Completing the square for He₂H₂⁵⁺ as a kite

Nuclei 1,2 (charge 1) are at height z = 0, 0.3 from the z axis, at azimuths 0° and 180°; nucleus 3 (charge 2) is at (0,0,1.02); nucleus 4 (charge 2) is at (0,0,−0.72). They are held fixed. An electron in ℝ³, at distances r₁, …, r₄ from them, has H = −½Δ − 1/r₁ − 1/r₂ − 2/r₃ − 2/r₄ in atomic units. We bound its ground energy E from below by an inequality that holds point by point.

Bounds are rounded outwards (lower ones down, upper ones up), and the proved floor on W also leaves a small margin. Gaps, and the percentages of them closed, come from the printed numbers.

For any real vector field F, ‖∇ψ + Fψ‖² ≥ 0 shows that E is at least the infimum of W = V + ½div F − ½|F|², V being H's potential. With unit vectors uᵢ pointing away from the nuclei, div uᵢ = 2/rᵢ. So F = u₁ + u₂ + 2u₃ + 2u₄ cancels V exactly, but reaches |F| = 6 far away and proves only E ≥ −18.

The point group C₂v makes the sites within {1,2} equivalent. The distances are
site | to 1 | to 2 | to 3 | to 4
1 | 0 | 0.6 | 1.06 | 0.78
3 | 1.06 | 1.06 | 0 | 1.74
4 | 0.78 | 0.78 | 1.74 | 0

Keep those cusps but let F = Σ fᵢuᵢ weaken with tᵢ = rᵢ/(rᵢ + 0.8). Then V + ½div F = Σ [(fᵢ − Zᵢ)/rᵢ + ½uᵢ·∇fᵢ], Zᵢ being the charges. Tuning the coefficients, and then searching among round ones nearby, gives
f₁ = 1 − 3t₁ − 3t₁² + 3t₁t₃ + 3.5t₁t₄,
f₃ = 2 − t₃ − 4.5t₃² + 2.5t₃(t₁+t₂) − t₃t₄,
f₄ = 2 − 0.5t₄ − 4.5t₄² + 2t₄(t₁+t₂) − t₄t₃,
and the others by symmetry. Far away every t is 1, so Σ fᵢ = 2×1.5 + 0.5 + 0 = 3.5 and W = −6.125. At some nearer points, in floating point, with W from the two rounded columns before it:
point | all tᵢ | all fᵢ | V + ½div F | ½F² | W
centroid | 0.28 0.28 0.54 0.50 | 0.87 0.87 0.62 0.92 | −5.739 | 0.257 | −5.996
midway 1–2 | 0.27 0.27 0.56 0.47 | 0.87 0.87 0.52 1.00 | −5.758 | 0.115 | −5.873
midway 1–4 | 0.33 0.42 0.63 0.33 | 0.69 0.50 0.53 1.63 | −5.588 | 0.325 | −5.913
midway 1–3 | 0.40 0.46 0.40 0.61 | 0.65 0.52 1.50 0.84 | −5.211 | 0.314 | −5.525
midway 3–4 | 0.30 0.30 0.52 0.52 | 0.85 0.85 0.76 0.86 | −5.711 | 0.377 | −6.088
At a nucleus W stays finite, but can depend on the direction of approach: −5.47 ± 0.92 at 1, −3.59 ± 0.64 at 3 and −5.23 ± 0.51 at 4. The lowest value that a search finds is −6.650, at the distances 0.98, 0.98, 1.9, 0.42 from the nuclei. Points prove nothing between them, so interval arithmetic covers space, up to symmetry, with about 60000 boxes, and proves W ≥ −6.66 in all of them and beyond. Hence E ≥ −6.66.

W is concave in the coefficients, so tuning them is a convex problem. The proved floors below come from unrounded coefficients, tuned with a penalty on their size and a margin far away to spare boxes; the last column is the optimum without those, on sample points and uncertified. If ten million boxes give no proof, the penalty is raised, and the table counts only the last try. Gaps are measured from the top of −6.2545 ≤ E ≤ −6.2489, which 15 Sturmian shells give in 1.9 s.
terms in fᵢ | coefficients | E ≥ | gap/(−E) | boxes | time | optimum
tᵢ | 3 | −9.23 | 48% | 7000 | 1.0 s | −9.20
up to tᵢ² | 6 | −7.85 | 26% | 9000 | 0.5 s | −7.81
up to tᵢ⁴ | 12 | −7.41 | 19% | 100000 | 0.8 s | −7.31
up to tᵢ², tᵢtⱼ | 13 | −6.47 | 3.5% | 400000 | 2.5 s | −6.45
up to tᵢ³, tᵢtⱼ | 16 | −6.338 | 1.4% | 2000000 | 9.4 s | −6.336
up to tᵢ⁴, tᵢtⱼ, tᵢ²tⱼ, tᵢtⱼ² | 33 | −6.294 | 0.72% | 2000000 | 11 s | −6.273

From the optimum −7.81, two more powers of tᵢ close 32% of the gap, and the products tᵢtⱼ instead close 87%. Leaving out one product and its symmetric partners lowers the optimum −6.45 to −6.65 for t₁t₃ (1.06 apart), −6.62 for t₁t₄ (0.78 apart) and −6.55 for t₃t₄ (1.74 apart), but widens the fourth row's optimal gap by under a fifth for t₁t₂ (0.6 apart).